Lattice gas on the maple-leaf lattice, with a hard core, V₁′, V₁″, V₂ and V₂″

The infinite maple-leaf lattice consists of the integer points (x, y) with x + 3y not divisible by 7, with metric R² = x² + xy + y². Each site has an occupation n = 0 or 1, and H = Σ V nᵢnⱼ, counting each pair once, with couplings labelled by symmetry class. No two particles may form a pair of class 1.

class | R² | example | pairs per site
1 | 1 | (1,0) to (2,0) | 1
1′ | 1 | (1,0) to (0,1) | 1
1″ | 1 | (0,1) to (1,1) | 1/2
2 | 3 | (−1,0) to (0,1) | 1
2″ | 3 | (1,0) to (0,2) | 1/2

Bound the least energy per site E₀ at each density θ from 0 to close packing, for (V₁′, V₁″, V₂, V₂″) = (8, 7, 2, −3), (8, 2, 3, 1), (3, 1, 1, −1) and (12, 10, 1, 5).

With spatial averages θ = ⟨n⟩ and P = ⟨nᵢnⱼ⟩, the energy per site is E = V₁′P₁′ + (1/2)V₁″P₁″ + V₂P₂ + (1/2)V₂″P₂″. An inequality that holds in every state of a small cluster can be averaged over all the cluster's symmetry images. That makes it a linear constraint on these moments in any configuration, periodic or not. Below, a, b, c, … are the values on a cluster's sites, in order, and brackets give the classes of their pairs. Coexisting domains of two structures attain the chord between their points (θ, E). Kanamori's method proves a chord to be E₀ by writing E minus the chord as a sum of nonnegative terms.

For (8, 7, 2, −3), E = 8P₁′ + (7/2)P₁″ + 2P₂ − (3/2)P₂″. A search of periodic cells suggests these structures, with moments (θ, P₁′, P₁″, P₂, P₂″):
I: the empty lattice; (0, 0, 0, 0, 0); E = 0
II: particles only where 2x − y ≡ 1, 6, 12, 16 mod 21 (18-site cell); (2/9, 0, 0, 0, 2/9); E = −1/3
III: particles only where 4x + 5y ≡ 1, 3, 9, 11, 17, 19, 25, 27, 34, 36 mod 42 (36-site cell); (5/18, 0, 0, 0, 1/6); E = −1/4
IV: particles only at (2,−2), (4,−2), (−2,−1), (0,−1), (2,0), (−2,1), (0,1), (3,1), (−1,3), (2,3), (4,3), (0,4), with periods (7,0), (0,7) (42-site cell); (2/7, 0, 0, 0, 1/7); E = −3/14
V: particles only where x − y ≡ 0 mod 3 (18-site cell); (1/3, 0, 0, 1/3, 1/3); E = 1/6

On the pair a (1,0), b (0,2) [in class 2″], L₁ = ⟨b(1−a)⟩ = θ − P₂″ ≥ 0.
Chord I–II is exact, as E + (3/2)θ = (3/2)L₁ + 8P₁′ + (7/2)P₁″ + 2P₂ ≥ 0.
On the 9-site cluster a (1,0), b (2,0), c (0,1), d (1,1), e (2,1), f (0,2), g (2,2), k (0,3), l (1,3), add these lines, whose means follow the arrows:
  3a + 2f − 2(b + e + k) − 4(c + d) → −9θ
  2(de + fk) + gl + kl − 2df → 4P₁′
  4cd + 2be → 6P₁″
  5ef + 2(dk + gk) → 9P₂
  −9af → −9P₂″
  3bc − 3ae → 0, in a further class 2′, with R² = 3
  2ck − 2bf → 0, in a further class 3, with R² = 4
  2ce − 2bg → 0, in a further class 3′, with R² = 4
  cg − bl → 0, in a further class 4, with R² = 7
Over 192 allowed states the least sum is −4, so L₂ = 4 − 9θ + 4P₁′ + 6P₁″ + 9P₂ − 9P₂″ ≥ 0.
Chord II–III is exact, as E − ((3/2)θ − 2/3) = (1/6)L₂ + (22/3)P₁′ + (5/2)P₁″ + (1/2)P₂ ≥ 0.
On a (1,−1), b (1,0), c (2,0), d (0,1), e (1,1) [bc, be, ce excluded; bd in class 1′; de in 1″; ad in 2; ac in 2″], L₃ = ⟨(1−b)(1−c)(1−d)(1−e) + ad(1−c) + c(1−a)(1−d)⟩ = 1 − 3θ + P₁′ + P₁″ + P₂ − P₂″ ≥ 0.
Chord III–IV is exact, as E − ((9/2)θ − 3/2) = (3/2)L₃ + (13/2)P₁′ + 2P₁″ + (1/2)P₂ ≥ 0.
On the rhombus a (1,0), b (0,1), c (1,1), d (0,2) [ac, bd excluded; ab, cd in 1′; bc in 1″; ad in 2″], the integer N = a+b+c+d has ⟨N⟩ = 4θ and ⟨N²⟩ = 4θ + 4P₁′ + 2P₁″ + 2P₂″, so (N−1)(N−2) ≥ 0 gives L₄ = 1 − 4θ + 2P₁′ + P₁″ + P₂″ ≥ 0.
Chord IV–V is exact, as E − (8θ − 5/2) = 2L₃ + (1/2)L₄ + 5P₁′ + P₁″ ≥ 0.
On (1,0), (2,0), (1,1) [all pairs excluded], only one particle fits, so L₅ = 1 − 3θ ≥ 0.
Also 1/3 − θ = (1/3)L₅, so V is close-packed.

So at chemical potential μ the ground state has θ = 2/9 for −3/2 < μ < 3/2, θ = 5/18 for 3/2 < μ < 9/2 and θ = 2/7 for 9/2 < μ < 8. A linear program at fixed θ also bounds E₀, starting from the range that the one-site moment leaves each term alone (Fréchet's inequalities). The table gives its bound at the θ of II, III, IV and V as larger clusters are admitted, and the worst gap there, relative to |E| = 1/3 of II.

θ | 2/9 | 5/18 | 2/7 | 1/3 | gap
each term alone (Fréchet) | −1/3 | −5/12 | −3/7 | −1/2 | 200%
plus L on ≤ 3 sites | −1/3 | −5/12 | −3/7 | −1/2 | 200%
plus L on ≤ 4 sites | −1/3 | −5/12 | −3/7 | −1/2 | 200%
plus L on ≤ 5 sites | −1/3 | −1/4 | −3/14 | 1/6 | 0
plus L on ≤ 9 sites | −1/3 | −1/4 | −3/14 | 1/6 | 0

For (8, 2, 3, 1), E = 8P₁′ + P₁″ + 3P₂ + (1/2)P₂″. The candidates are:
I: θ = 0, E = 0
VI: particles only at (0,−1), (2,0), (0,1), (3,1), (5,1), (0,4), with periods (6,−2), (2,4) (24-site cell); (1/4, 0, 0, 0, 0); E = 0
IV: θ = 2/7, E = 1/14
VII: particles only where 2x − y ≡ 1, 5, 9, 13 mod 14 (12-site cell); (1/3, 0, 1/6, 0, 1/6); E = 1/4

Chord I–VI is exact, as E = 8P₁′ + P₁″ + 3P₂ + (1/2)P₂″ ≥ 0.
Chord VI–IV is exact, as E − (2θ − 1/2) = (1/2)L₄ + 7P₁′ + (1/2)P₁″ + 3P₂ ≥ 0.
Chord IV–VII is exact, as E − ((15/4)θ − 1) = (1/4)L₃ + (3/4)L₄ + (25/4)P₁′ + (11/4)P₂ ≥ 0.
So θ = 1/4 for 0 < μ < 2 and θ = 2/7 for 2 < μ < 15/4. At θ = 1/3 the linear program's bound, with Fréchet's inequalities always kept, drops from 1/4 to 7/30 without L₃ and 0 without L₄. No other single L matters there.

For (3, 1, 1, −1), E = 3P₁′ + (1/2)P₁″ + P₂ − (1/2)P₂″. The candidates are:
I: θ = 0, E = 0
II: θ = 2/9, E = −1/9
III: θ = 5/18, E = −1/12
VIII: particles only where 2x − y ≡ 3, 4 mod 7 (6-site cell); (1/3, 0, 1/3, 0, 1/3); E = 0

Chord I–II is exact, as E + (1/2)θ = (1/2)L₁ + 3P₁′ + (1/2)P₁″ + P₂ ≥ 0.
Chord II–III is exact, as E − ((1/2)θ − 2/9) = (1/18)L₂ + (25/9)P₁′ + (1/6)P₁″ + (1/2)P₂ ≥ 0.
Chord III–VIII is exact, as E − ((3/2)θ − 1/2) = (1/2)L₃ + (5/2)P₁′ + (1/2)P₂ ≥ 0.
So θ = 2/9 for −1/2 < μ < 1/2 and θ = 5/18 for 1/2 < μ < 3/2.

For (12, 10, 1, 5), E = 12P₁′ + 5P₁″ + P₂ + (5/2)P₂″. The candidates are:
I: θ = 0, E = 0
VI: θ = 1/4, E = 0
IV: θ = 2/7, E = 5/14
V: θ = 1/3, E = 7/6

Chord I–VI is exact, as E = 12P₁′ + 5P₁″ + P₂ + (5/2)P₂″ ≥ 0.
Chord VI–IV is exact, as E − (10θ − 5/2) = (5/2)L₄ + 7P₁′ + (5/2)P₁″ + P₂ ≥ 0.
Chord IV–V is exact, as E − (17θ − 9/2) = L₃ + (7/2)L₄ + 4P₁′ + (1/2)P₁″ ≥ 0.
So θ = 1/4 for 0 < μ < 10 and θ = 2/7 for 10 < μ < 17. At θ = 1/3 the linear program's bound drops from 7/6 to 19/18 without L₃ and 0 without L₄. No other single L matters there.

The searches whose results were kept took 0.2 s, with candidate clusters and inequalities already listed.